One electron on the bare nuclei of C₂H₇NSi (SMILES N/C=C/[SiH3])

The 11 nuclei of C₂H₇NSi are fixed by this idealized Z-matrix, in bohr and degrees:
N1
C2 N1 2.6
C3 C2 2.5 N1 125
Si4 C3 3.45 C2 126 N1 180
H5 N1 1.9 C2 114 C3 −20
H6 N1 1.9 C2 114 C3 −150
H7 C2 2.05 N1 113 H5 165
H8 C3 2.05 C2 121 N1 0
H9 Si4 2.8 C3 110 C2 115
H10 Si4 2.8 C3 110 C2 −125
H11 Si4 2.8 C3 111 C2 −5
One nonrelativistic electron in ℝ³ has H = −½Δ − Σ Zᵢ/rᵢ in atomic units. We enclose the deepest levels of this ion, C₂H₇NSi³⁹⁺.

Bounds are rounded outwards (lower ones down, upper ones up). Percentages come from the printed numbers.

Near a nucleus Z, the other 10 attract by Φ + U₁ + U₂ + …, where the multipole Uₗ has the angular mean square (Mₗrˡ)²/(2l+1), so M₁ is the field. Its 1s level should be near e = −Z²/2 − Φ. Distances are shown rounded, but all sums use them unrounded.
Si4: Φ = 7/7.77 + 6/5.32 + 6/3.45 + 1/8.29 + 1/9.05 + 1/5.71 + 1/4.65 + 3×1/2.8 ≈ 5.460, so e ≈ −103.460. The fields, 0.50 from C3, 0.21 from C2, 0.13 from H9, 0.13 from H10 and 6 more, combine to M₁ = 0.778; M₂ = 0.162 and M₃ = 0.077.

Cutting space into disjoint balls and their exterior, with Neumann conditions, lowers every level. For a nucleus alone in a ball of radius d, the slopes of hydrogen's regular s and p solutions at Zd give floors, in units of Z²: Si (d = 1) has its first two levels above −0.501×196 and −0.127×196; N (d = 0.7) has no level under −0.508×49; C (d = 0.7) has no level under −0.522×36; H (d = 0.6) has no level under −2.557. In N1's ball the others attract by at most Σ Z/(distance − 0.7) ≈ 6/1.9 + 6/3.82 + 14/7.07 + 2×1/1.2 + 1/3.19 + 1/4.36 + 1/8.63 + 1/8.72 + 1/7.85, which rounds up to 9.3. The exterior's potential is harmonic, so it is lowest on some ball's surface. For each ball, here are that attraction, the floors under its first two levels, and the floor under the potential on its surface.
ball | others | first | second | surface
N1 | 9.3 | −34.2 | – | −19.3
C2 | 12.3 | −31.1 | – | −20.9
C3 | 12.5 | −31.3 | – | −21.1
Si4 | 7.3 | −105.5 | −32.2 | −21.3
H8 (the worst H) | 12.1 | −14.7 | – | −13.8
So at most one level lies under ρ = −34.2, set by N1's first level, and the ground energy is at least −105.5, against −800 for the united atom. The balls tried give no ρ a full hartree above the 1s levels of C and N, so those aren't enclosed.

With that count, Temple's lower bound lies about σ²/(−34.2 − e) under the energy of a trial function with variance σ². A plain 1s has σ² ≈ M₁²/Z² + 9M₂²/2Z⁴ + 45M₃²/Z⁶. The factor 1 + Σ Uₗ(1/(lZ²) + r/((l+1)Z)), over l ≤ L, cancels those multipoles and gains about 9M₁²/4Z⁴ + 15M₂²/2Z⁶ + 525M₃²/8Z⁸.
Si4: σ² ≈ 0.778²/196 + 0.162²/8537 + 0.077²/167323 ≈ 0.0031, and with every remainder bounded it is at most 0.0031, costing 0.0031/69.3 = 4.5×10⁻⁵. Polarizing gains 3.5×10⁻⁵ + 2.6×10⁻⁸ + 2.6×10⁻¹⁰, and leaves σ² ≤ 3.4×10⁻⁶, 4.7×10⁻⁸, 9.3×10⁻⁹ for L = 1, 2, 3.

Temple's and Ritz's bounds take 0.1 s of interval arithmetic. The table has the level's enclosure without polarization, its widths before rounding as L grows, and the best enclosure.
level | near | L=0 | widths at L=1, 2, 3 | best | width/Φ
1 | Si4 | [−103.460220, −103.460174] | 5×10⁻⁸, 7×10⁻¹⁰, 1×10⁻¹⁰ | [−103.460210075, −103.460210074] | 2×10⁻⁸%

To more digits Si4's e is in [−103.4601746, −103.4601745], so level 1 lies between 3.54×10⁻⁵ and 3.56×10⁻⁵ below it. The balls' −105.5 was 2.0% too low.